Barta and Temple with polynomials for a quadratic-plus-quartic potential in a disc

(a) A particle in the unit disc, with ψ = 0 on the boundary, has H = −∇² + V with V = 2r⁴ − 2r² (ħ²/2m = 1). E₀ is its lowest energy with angular momentum ℓ = 1. Enclose E₀.
(b) As in (a), with V = 2r⁴ − 4r².
(c) As in (a), with V = 2r⁴ − 8r².

Bounds are rounded outwards (lower ones down, upper ones up), the second level without V is rounded down, and energy variances are rounded up. Gaps and percentages come from the rounded numbers as printed.

(a) Writing ψ = re^(iθ)f(r) makes f a radial function in 4 dimensions, with ∇²f = f″ + 3f′/r and weight r³.

If f > 0 inside, Barta's inequality gives E₀ ≥ inf U, where U = Hf/f.

For f = (1 − r²)(1 − r²/2) = 1 − 3r²/2 + r⁴/2, Hf = 12 − 14r² + 5r⁴ − 4r⁶ + r⁸, and
  (2 − r²)(U − 12) = 8r² + 6r⁴ − 2r⁶ = r⁴(6 − 2r²) + 8r² ≥ 0
so E₀ ≥ 12.

Without V the second level of this sector is j² > 49, with j the second zero of the Bessel function of order 1. As
  V + 1/2 = 1/2 − 2r² + 2r⁴ = 2(r² − 1/2)² ≥ 0
H's second level is E₁ ≥ 49 − 1/2 > 48 = ρ. If E₁ ≥ ρ, then (H − E₀)(H − ρ) ≥ 0, so a state of mean energy η < ρ and variance σ² gives Temple's bounds η − σ²/(ρ − η) ≤ E₀ ≤ η.

For f = 1 − 9r²/5 + r⁴ − r⁶/5, (H − 14)f = 2/5 − 4r²/5 + 6r⁴/5 − 14r⁶/5 + 12r⁸/5 − 2r¹⁰/5. Averaging over the normalized measure, ⟨rⁿ⟩ = 4/(n + 4). Then
  ‖f‖² = ⟨1 − 18r²/5 + 131r⁴/25 − 4r⁶ + 43r⁸/25 − 2r¹⁰/5 + r¹²/25⟩ = 1 − 12/5 + 131/50 − 8/5 + 43/75 − 4/35 + 1/100 = 187/2100
  (f, (H − 14)f) = ⟨2/5 − 38r²/25 + 76r⁴/25 − 146r⁶/25 + 44r⁸/5 − 194r¹⁰/25 + 92r¹²/25 − 22r¹⁴/25 + 2r¹⁶/25⟩ = 2/5 − 76/75 + 38/25 − 292/125 + 44/15 − 388/175 + 23/25 − 44/225 + 2/125 = 43/1575
  ‖(H − 14)f‖² = ⟨4/25 − 16r²/25 + 8r⁴/5 − 104r⁶/25 + 196r⁸/25 − 272r¹⁰/25 + 356r¹²/25 − 72r¹⁴/5 + 8r¹⁶ − 48r¹⁸/25 + 4r²⁰/25⟩ = 4/25 − 32/75 + 4/5 − 208/125 + 196/75 − 544/175 + 89/25 − 16/5 + 8/5 − 96/275 + 2/75 = 337/28875
so η = 14 + (43/1575)/(187/2100) = 8026/561 and σ² = (337/28875)/(187/2100) − (172/561)² < 0.0371. Thus E₀ ≥ 8026/561 − 0.0371/(48 − 8026/561) > 14.30549.

So 14.30549 ≤ E₀ ≤ 14.30660, a gap of 0.0076% of the kinetic energy (14.7). Numerically (uncertified) E₀ ≈ 14.305986. On the same scale the lower bounds 12.00000 and 14.30549 miss it by 16% and 0.0034%, and the upper by 0.0042%.

(b) For f = (1 − r²)(1 − r²/2) = 1 − 3r²/2 + r⁴/2, Hf = 12 − 16r² + 8r⁴ − 5r⁶ + r⁸, and
  (2 − r²)(U − 12) = 4r² + 8r⁴ − 2r⁶ = r⁴(8 − 2r²) + 4r² ≥ 0
so E₀ ≥ 12.

As
  V + 2 = 2 − 4r² + 2r⁴ = 2(1 − r²)² ≥ 0
H's second level is E₁ ≥ 49 − 2 = 47 = ρ.

For f = 1 − 9r²/5 + r⁴ − r⁶/5, (H − 14)f = 2/5 − 14r²/5 + 24r⁴/5 − 24r⁶/5 + 14r⁸/5 − 2r¹⁰/5. Averaging over the normalized measure, ⟨rⁿ⟩ = 4/(n + 4). Then
  ‖f‖² = ⟨1 − 18r²/5 + 131r⁴/25 − 4r⁶ + 43r⁸/25 − 2r¹⁰/5 + r¹²/25⟩ = 1 − 12/5 + 131/50 − 8/5 + 43/75 − 4/35 + 1/100 = 187/2100
  (f, (H − 14)f) = ⟨2/5 − 88r²/25 + 256r⁴/25 − 408r⁶/25 + 84r⁸/5 − 56r¹⁰/5 + 112r¹²/25 − 24r¹⁴/25 + 2r¹⁶/25⟩ = 2/5 − 176/75 + 128/25 − 816/125 + 28/5 − 16/5 + 28/25 − 16/75 + 2/125 = −4/125
  ‖(H − 14)f‖² = ⟨4/25 − 56r²/25 + 292r⁴/25 − 768r⁶/25 + 1304r⁸/25 − 1552r¹⁰/25 + 1304r¹²/25 − 768r¹⁴/25 + 292r¹⁶/25 − 56r¹⁸/25 + 4r²⁰/25⟩ = 4/25 − 112/75 + 146/25 − 1536/125 + 1304/75 − 3104/175 + 326/25 − 512/75 + 292/125 − 112/275 + 2/75 = 1066/28875
so η = 14 + (−4/125)/(187/2100) = 12754/935 and σ² = (1066/28875)/(187/2100) − (336/935)² < 0.286. Thus E₀ ≥ 12754/935 − 0.286/(47 − 12754/935) > 13.6320.

So 13.6320 ≤ E₀ ≤ 13.6407, a gap of 0.059% of the kinetic energy (14.7). Numerically (uncertified) E₀ ≈ 13.63344. On the same scale the lower bounds 12.0000 and 13.6320 miss it by 11% and 0.0098%, and the upper by 0.049%.

(c) For f = (1 − r²)(1 − r²/2) = 1 − 3r²/2 + r⁴/2, Hf = 12 − 20r² + 14r⁴ − 7r⁶ + r⁸, and
  (2 − r²)(U − 59/5) = 2/5 − 21r²/5 + 12r⁴ − 2r⁶ = (r² − 1/5)²(197/20 − 2r²) + (27/20)(r² − 1/15)² ≥ 0
so E₀ ≥ 59/5 = 11.8.

For f = (1 − r²)(1 − 3r²/5 + 9r⁴/125) = 1 − 8r²/5 + 84r⁴/125 − 9r⁶/125, Hf = 64/5 − 3016r²/125 + 2282r⁴/125 − 1072r⁶/125 + 48r⁸/25 − 18r¹⁰/125, and
  (1 − r)(1 + r)(125 − 75r² + 9r⁴)(U − 12) = 100 − 616r² + 1274r⁴ − 964r⁶ + 240r⁸ − 18r¹⁰ = (r² − 2/5)²[(1 − r²)[(1 − r²)(948/5 − 18r²) + 9586/25] + 5044/125] + (5804/3125 − 48r²/125) ≥ 0
so E₀ ≥ 12.

As
  V + 6 = 6 − 8r² + 2r⁴ = (1 − r²)(6 − 2r²) ≥ 0
H's second level is E₁ ≥ 49 − 6 = 43 = ρ.

For f = 1 − 3r²/2 + r⁴/2, (H − 12)f = −2r² + 8r⁴ − 7r⁶ + r⁸. Averaging over the normalized measure, ⟨rⁿ⟩ = 4/(n + 4). Then
  ‖f‖² = ⟨1 − 3r² + 13r⁴/4 − 3r⁶/2 + r⁸/4⟩ = 1 − 2 + 13/8 − 3/5 + 1/12 = 13/120
  (f, (H − 12)f) = ⟨−2r² + 11r⁴ − 20r⁶ + 31r⁸/2 − 5r¹⁰ + r¹²/2⟩ = −4/3 + 11/2 − 8 + 31/6 − 10/7 + 1/8 = 5/168
  ‖(H − 12)f‖² = ⟨4r⁴ − 32r⁶ + 92r⁸ − 116r¹⁰ + 65r¹² − 14r¹⁴ + r¹⁶⟩ = 2 − 64/5 + 92/3 − 232/7 + 65/4 − 28/9 + 1/5 = 79/1260
so η = 12 + (5/168)/(13/120) = 1117/91 and σ² = (79/1260)/(13/120) − (25/91)² < 0.504. Thus E₀ ≥ 1117/91 − 0.504/(43 − 1117/91) > 12.2583.

So 12.2583 ≤ E₀ ≤ 12.2748, a gap of 0.11% of the kinetic energy (14.7). Numerically (uncertified) E₀ ≈ 12.26518. On the same scale the lower bounds 11.8000, 12.0000 and 12.2583 miss it by 3.2%, 1.8% and 0.047%, and the upper by 0.065%.